Order of two Bloch levels at Γ in a tetragonal lattice with space group P4₂cm

A particle in the infinite continuum has H = −∇² + V, with

V = −0.2 C₁ − 0.5 C₂ − 0.6 C₃
C₁ = cos x + cos y
C₂ = sin 2z
C₃ = sin x sin y sin z

The coordinates are the phases bᵢ·r of the cell's reciprocal basis, so ∇² = ∂x² + ∂y² + 0.25∂z², with energies in units of ħ²b₁²/2m. Reciprocal vectors G = (h, j, l) have integer entries, and |G|² = h² + j² + 0.25l².

At Bloch vector k = (0, 0, 0), sector A is even under (x, y, z) → (−x, y, z + π), and odd under (−y, −x, z). Sector B is even under (−x, y, z + π) and (y, x, z). Bound their lowest levels, E_A and E_B, and Δ = E_B − E_A.

Bounds are rounded outwards (lower ones down, upper ones up). Percentages, and bounds on Δ for this V, come from the printed numbers.

Term by term V ≥ −(0.2×2 + 0.5×1 + 0.6×1) = −1.5, and subdividing the cell proves V ≥ v = −1.05.

Sector A has symmetrized waves of kinetic energy 1, 2, 2, …, of which eight are needed.

function | kinetic energy t | mean square
f₁ = cos x − cos y | 1 | 1
f₂ = cos x sin 2z − cos y sin 2z | 2 | 1/2
f₃ = cos 2x − cos 2y | 4 | 1
f₄ = cos 2x sin 2z − cos 2y sin 2z | 5 | 1/2
f₅ = cos x cos 4z − cos y cos 4z | 5 | 1/2
f₆ = sin 2x sin y cos z − sin x sin 2y cos z | 5.25 | 1/4
f₇ = sin 2x sin y sin z − sin x sin 2y sin z | 5.25 | 1/4
f₈ = sin 2x sin y cos 3z − sin x sin 2y cos 3z | 7.25 | 1/4

C₁f₁ = (1/2) f₃
C₂f₁ = f₂
C₃f₁ = (1/2) f₇
Vf₁ = −0.5 f₂ − 0.1 f₃ − 0.3 f₇
C₁f₂ = (1/2) f₄
C₂f₂ = (1/2) f₁ − (1/2) f₅
C₃f₂ = (1/4) f₆ − (1/4) f₈
Vf₂ = −0.25 f₁ − 0.1 f₄ + 0.25 f₅ − 0.15 f₆ + 0.15 f₈

So f₁ has energy θ = 1, and squared couplings (after normalization) w₂ = 0.5²/2 = 0.125, w₃ = 0.1² = 0.01 and w₇ = 0.3²/4 = 0.0225. Orthogonal to f₁ and f₂, H ≥ t + v ≥ 2 − 1.05 = 0.95. So E = 0.874 is a lower bound if the Schur complement of H − E on f₁ and f₂ is nonnegative. Each other function lowers that by at most the product of its couplings over t + v − E, which leaves [[a, b], [b, c]], with
a = 0.126 − 0.01/2.076 − 0.0225/3.326 ≥ 0.1144
c = 0.563 − 0.03625/3.076 − 0.005625/3.326 − 0.005625/5.326 ≥ 0.5484
b = −0.25
As a > 0 and ac ≥ b², E_A ≥ 0.874. From above, f₁ + u f₂ has energy (1 − 0.5 u + u²)/(1 + 0.5 u²), and u = 0.45 gives E_A ≤ 0.888.

Sector B starts at t = 0, 1, 1, …, of which eight are needed.

function | t | mean square
g₁ = 1 | 0 | 1
g₂ = cos x + cos y | 1 | 1
g₃ = sin 2z | 1 | 1/2
g₄ = cos x sin 2z + cos y sin 2z | 2 | 1/2
g₅ = sin x sin y cos z | 2.25 | 1/8
g₆ = sin x sin y sin z | 2.25 | 1/8
g₇ = cos 4z | 4 | 1/2
g₈ = sin x sin y cos 3z | 4.25 | 1/8

C₁g₁ = g₂
C₂g₁ = g₃
C₃g₁ = g₆
Vg₁ = −0.2 g₂ − 0.5 g₃ − 0.6 g₆
C₁g₃ = g₄
C₂g₃ = (1/2) g₁ − (1/2) g₇
C₃g₃ = (1/2) g₅ − (1/2) g₈
Vg₃ = −0.25 g₁ − 0.2 g₄ − 0.3 g₅ + 0.25 g₇ + 0.3 g₈

Here θ = 0, and w₂ = 0.2² = 0.04, w₃ = 0.5²/2 = 0.125 and w₆ = 0.6²/8 = 0.045. Keeping g₁ and g₃, with E = −0.296 below 1 − 1.05:
a = 0.296 − 0.04/0.246 − 0.045/1.496 ≥ 0.1033
c = 0.648 − 0.02/1.246 − 0.01125/1.496 − 0.03125/3.246 − 0.01125/3.496 ≥ 0.6115
b = −0.25
As a > 0 and ac ≥ b², E_B ≥ −0.296. From above, g₁ + u g₃ has energy (−0.5 u + 0.5 u²)/(1 + 0.5 u²), and u = 0.45 gives E_B ≤ −0.112.

So far −1.184 ≤ Δ ≤ −0.986, which already puts B lower. Now let P project on a sector's n functions of least kinetic energy, listed above or not. Ritz's upper bound ignores the rest. Schur's lower bound keeps the couplings to them, but lowers V to −1.05 among them. Aronszajn's lowers W = V + 1.05 ≥ 0 to WP(PWP)⁻¹PW, and also bounds the second level, which Temple's inequality needs.

sector | n | Ritz (upper) | Schur | Aronszajn | Temple | (upper − best lower)/splitting | time
A | 1 | 1.00 | 0.61 | 0.67 | no bound | 31% | 4 ms
A | 3 | 0.888 | 0.874 | 0.874 | 0.851 | 1.3% | 5 ms
A | 9 | 0.8829 | 0.8761 | 0.8763 | 0.8620 | 0.63% | 5 ms
A | 20 | 0.877558 | 0.877541 | 0.877541 | 0.877428 | 0.0016% | 5 ms
B | 1 | 0.00 | −0.45 | −0.37 | no bound | 35% | 4 ms
B | 4 | −0.144 | −0.192 | −0.186 | −0.223 | 4.0% | 5 ms
B | 9 | −0.1696 | −0.1735 | −0.1733 | −0.1815 | 0.35% | 6 ms
B | 21 | −0.17221 | −0.17264 | −0.17263 | −0.17406 | 0.040% | 6 ms
B | 48 | −0.17256557 | −0.17256601 | −0.17256601 | −0.17257023 | 4.2×10⁻⁵% | 11 ms

Hence −1.05012401 ≤ Δ ≤ −1.05010657, and B is lower. Among all the levels at this k (uncertified), E_A is band 7 and E_B is band 1.

First-order perturbation theory gives Δ = −1. Second order gives 1 − 0.125/1 − 0.01/3 − 0.0225/4.25 ≈ 0.866 for A, which is provably too low, by about 1.1% of |Δ|. For B it gives 0 − 0.165/1 − 0.045/2.25 ≈ −0.185, which is provably too low, by about 1.2% of |Δ|.

With λV in place of V, the two unrounded second-order sums predict Δ ≈ −1 − 0.05137 λ².

λ | predicted | certified Δ
−1 | −1.05 | [−1.06, −1.05]
0.25 | −1.00 | [−1.01, −1.00]
0.5 | −1.01 | [−1.02, −1.01]
1 | −1.05 | [−1.06, −1.05]
2 | −1.21 | [−1.19, −1.18]
4 | −1.82 | [−1.60, −1.59]